Heat-bath dynamics of the paths of a 3-state Markov chain

A doubly infinite sequence of the letters a, b, c is a stationary Markov chain, whose transition matrix is [[4,1,1], [3,1,2], [2,3,1]]/6. At rate 1 each site is redrawn given all the others. Bound the generator's gap Δ in equilibrium.

All bounds are rounded outwards (lower ones down, upper ones up). The percentage width comes from the printed bounds, as does the percentage after “at least”, which is rounded down.

Minus the generator is H = Σhᵢ, with projectors hᵢ = 1 − (conditional average over site i). In each context, with a dot for that site, the odds of a:b:c are
16:3:2 in a·a
4:1:3 in a·b
4:2:1 in a·c
12:3:4 in b·a
3:1:6 in b·b
3:2:2 in b·c
8:9:2 in c·a
2:3:3 in c·b
2:6:1 in c·c

Path coupling gives Δ ≥ κ if a one-site difference between two copies always heals faster, by κ, than it spreads. The difference heals at rate 1, and spreads at the total variation by which it shifts a neighbour's law. When the site beyond is a, b, c, that is:
difference | left | right | worst total
a/b | 47/168, 37/95, 41/152 | 52/399, 9/40, 1/7 | 467/760
a/c | 4/21, 27/133, 34/171 | 136/399, 1/4, 8/21 | 233/399
b/c | 13/56, 11/35, 7/24 | 6/19, 11/40, 8/21 | 73/105
So κ = 1 − 73/105 = 32/105.

On 2 free sites (in parentheses) between fixed ones, the slowest blocks of H are
a(aa,ab,ac,ba,bb,bc,ca,cb,cc)a: eigenvalues 0, 0.696, 0.870, 1.13, 1.30, …
a(aa,ab,ac,ba,bb,bc,ca,cb,cc)c: [[336,−144,−72,−72,0,0,−48,0,0], [−288,612,−72,0,−63,0,0,−189,0], [−288,−144,648,0,0,−144,0,0,−72], [−384,0,0,720,−144,−144,−48,0,0], [0,−252,0,−216,801,−144,0,−189,0], [0,0,−288,−216,−144,720,0,0,−72], [−384,0,0,−72,0,0,848,−336,−56], [0,−252,0,0,−63,0,−112,483,−56], [0,0,−288,0,0,−144,−112,−336,880]]/504, eigenvalues 0, 0.677, 0.854, 1.15, 1.32, …
b(aa,ab,ac,ba,bb,bc,ca,cb,cc)a: eigenvalues 0, 0.643, 0.873, 1.13, 1.36, …
b(aa,ab,ac,ba,bb,bc,ca,cb,cc)b: eigenvalues 0, 0.691, 0.822, 1.18, 1.31, …
b(aa,ab,ac,ba,bb,bc,ca,cb,cc)c: eigenvalues 0, 0.621, 0.857, 1.14, 1.38, …
c(aa,ab,ac,ba,bb,bc,ca,cb,cc)a: eigenvalues 0, 0.705, 0.848, 1.15, 1.30, …
c(aa,ab,ac,ba,bb,bc,ca,cb,cc)c: eigenvalues 0, 0.680, 0.832, 1.17, 1.32, …

A short certificate, checked exactly, is M = {h₁,h₂} + ΣᵢΣ_P aᵢ(P) Pᵢ ≥ 0, where h = ΣP, with one projector P for each context:
context | a₁, a₂ | 1 − Σa
a·a | 0.25, 0.37 | 0.38
a·b | 0.34, 0.28 | 0.38
a·c | 0.2, 0.42 | 0.38
b·a | 0.38, 0.24 | 0.38
b·b | 0.44, 0.18 | 0.38
b·c, c·a, c·b, c·c | 0.3, 0.32 | 0.38
The anticommutators have total weight 1 at distance 1, as in H², and farther terms commute and have products ≥ 0. So the translates of M add up to at most H² − 0.38H, and Δ ≥ 0.38.

The transfer matrix on a, b, c is [[4,1,1], [3,1,2], [2,3,1]]/6. From (x − 1)(18x² − 1) = 0 its top eigenvalue is 1, with left vector (19, 8, 7) and right (1, 1, 1). So P(aa) = 19/51, P(ab) = 19/204, P(ac) = 19/204, P(ba) = 2/17, P(bb) = 2/51, P(bc) = 4/51, P(ca) = 7/102, P(cb) = 7/68, P(cc) = 7/204.

Upper bounds. A test function Σₓe^(ikx)uₓ gives Δ ≤ f/S, its Dirichlet form over its variance, per site. Below, [w] is 1 where the string w occurs and 0 elsewhere. For u = [b] − [c] at k = π, f sums probability × rate × |change|² over one direction of each move that contributes: a(b→a)a 19/408 × 16/21 × 1; a(b→a)b 19/1224 × 1/2 × 1; a(b→a)c 19/612 × 4/7 × 1; a(c→a)a 19/612 × 16/21 × 1; a(c→a)b 19/408 × 1/2 × 1; a(c→a)c 19/1224 × 4/7 × 1; a(c→b)a 19/612 × 1/7 × 4; a(c→b)b 19/408 × 1/8 × 4; a(c→b)c 19/1224 × 2/7 × 4; b(b→a)a 1/51 × 12/19 × 1; b(b→a)b 1/153 × 3/10 × 1; b(b→a)c 2/153 × 3/7 × 1; b(c→a)a 4/153 × 12/19 × 1; b(c→a)b 2/51 × 3/10 × 1; b(c→a)c 2/153 × 3/7 × 1; b(c→b)a 4/153 × 3/19 × 4; b(c→b)b 2/51 × 1/10 × 4; b(c→b)c 2/153 × 2/7 × 4; c(b→a)a 7/136 × 8/19 × 1; c(b→a)b 7/408 × 1/4 × 1; c(b→a)c 7/204 × 2/9 × 1; c(c→a)a 7/612 × 8/19 × 1; c(c→a)b 7/408 × 1/4 × 1; c(c→a)c 7/1224 × 2/9 × 1; c(c→b)a 7/612 × 9/19 × 4; c(c→b)b 7/408 × 3/8 × 4; c(c→b)c 7/1224 × 2/3 × 4. S is the Fourier sum of the covariances at all distances, and both come from unrounded values. The best few distinct bounds from each length of string, with k the best multiple of π/2 or π/3 for each u:
u | mean | covariance at distance 0, 1, … | k | S | f | Δ ≤
[a] | 19/34 | 285/1156, 209/3468, 95/6936 | 0 | 0.4032 | 0.2146 | 0.533
[a] − [b] | 11/34 | 797/1156, 167/1734, 797/20808 | 0 | 0.975 | 0.600 | 0.616
[a] − [c] | 6/17 | 185/289, 209/1734, 185/5202 | 0 | 4769/4913 | 0.557 | 0.574
[b] − [c] | 1/34 | 509/1156, −377/3468, 509/20808 | π | 835/1156 | 0.383 | 0.531
[aa] | 19/51 | 608/2601, 95/867, 209/7803 | 0 | 0.523 | 0.350 | 0.670
[cb] | 7/68 | 427/4624, −49/4624, 91/13872 | π | 35/272 | 0.11763 | 0.915
[aaa] | 38/153 | 0.187, 0.104, 380/7803 | 0 | 0.523 | 0.424 | 0.811
[bcb] | 2/51 | 98/2601, −4/2601, 13/2601 | π | 8/153 | 0.0603 | 1.16
Optimizing u on 2, 3, 4, 5 sites (6, 18, 54, 162 parameters, 0.1 s) gives Δ ≤ 0.5300, 0.5286, 0.5284, 0.5284 at k = π.

Lower bounds. Let εₘ be the least nonzero level of m consecutive terms with the worst fixed boundary. Terms more than 1 apart commute, so their products are ≥ 0, and ‖h‖ ≤ 1. Squaring the block and adding its translates, as Knabe did, then gives Δ ≥ (mεₘ − 1)/(m − 1). Gosset and Mozgunov's weights j(m + 1 − j) on the terms give (35/32)(ε₅ − 1/7) at m = 5. More flexibly, a semidefinite program makes Σᵢⱼhᵢhⱼ/(m − |i − j|) − γΣhᵢ/m + Y⊗1 − 1⊗Y ≥ 0 on the block, where Y acts on the excited states of m − 1 terms, within each class of strings that they connect. Over all translates Y cancels and only distant products are missing, so H² ≥ γH and Δ ≥ γ.
m | largest matrix | εₘ ≥ | that boundary | Knabe | Gosset–Mozgunov | unknowns in Y | γ | seconds
2 | 9 | 0.6208 | b…c | 0.2416 | 0.2416 | 27 | 0.488 | 0.04
3 | 27 | 0.5885 | b…b | 0.382 | 0.400 | 324 | 0.5217 | 0.1
4 | 81 | 0.5569 | b…c | 0.4092 | 0.424 | 3159 | 0.5270 | 6
5 | 243 | 0.5520 | b…b | 11/25 | 0.4475 | – | not run | 0.2

What mattered at m = 3. Each version of that inequality is limited by a worst block state (uncertified), whose products at distance 0, 1, … add up to about the best γ, in units of its energy. With Y = 0 it has 39, 50, 11% of its energy on successive terms, whereas Y forces equal shares.
version | % of its energy in the leading contexts | products by distance | γ
Y = 0 | b·b: 20, b·a: 18, a·c: 12, c·c: 11, the rest: 39 | 1.000, −0.617, 0.001 | 0.383
no products beyond distance 1 | b·b: 13, a·c: 13, b·a: 12, a·a: 12, the rest: 50 | 1.000, −0.505 | 0.494
full | a·a: 19, a·b: 12, c·a: 12, a·c: 11, the rest: 46 | 1.000, −0.483, 0.004 | 0.5217

So 0.5270 ≤ Δ ≤ 0.5284, a width of 0.26% of the upper bound. The level ε₅ exceeds Δ by at least 4.4%.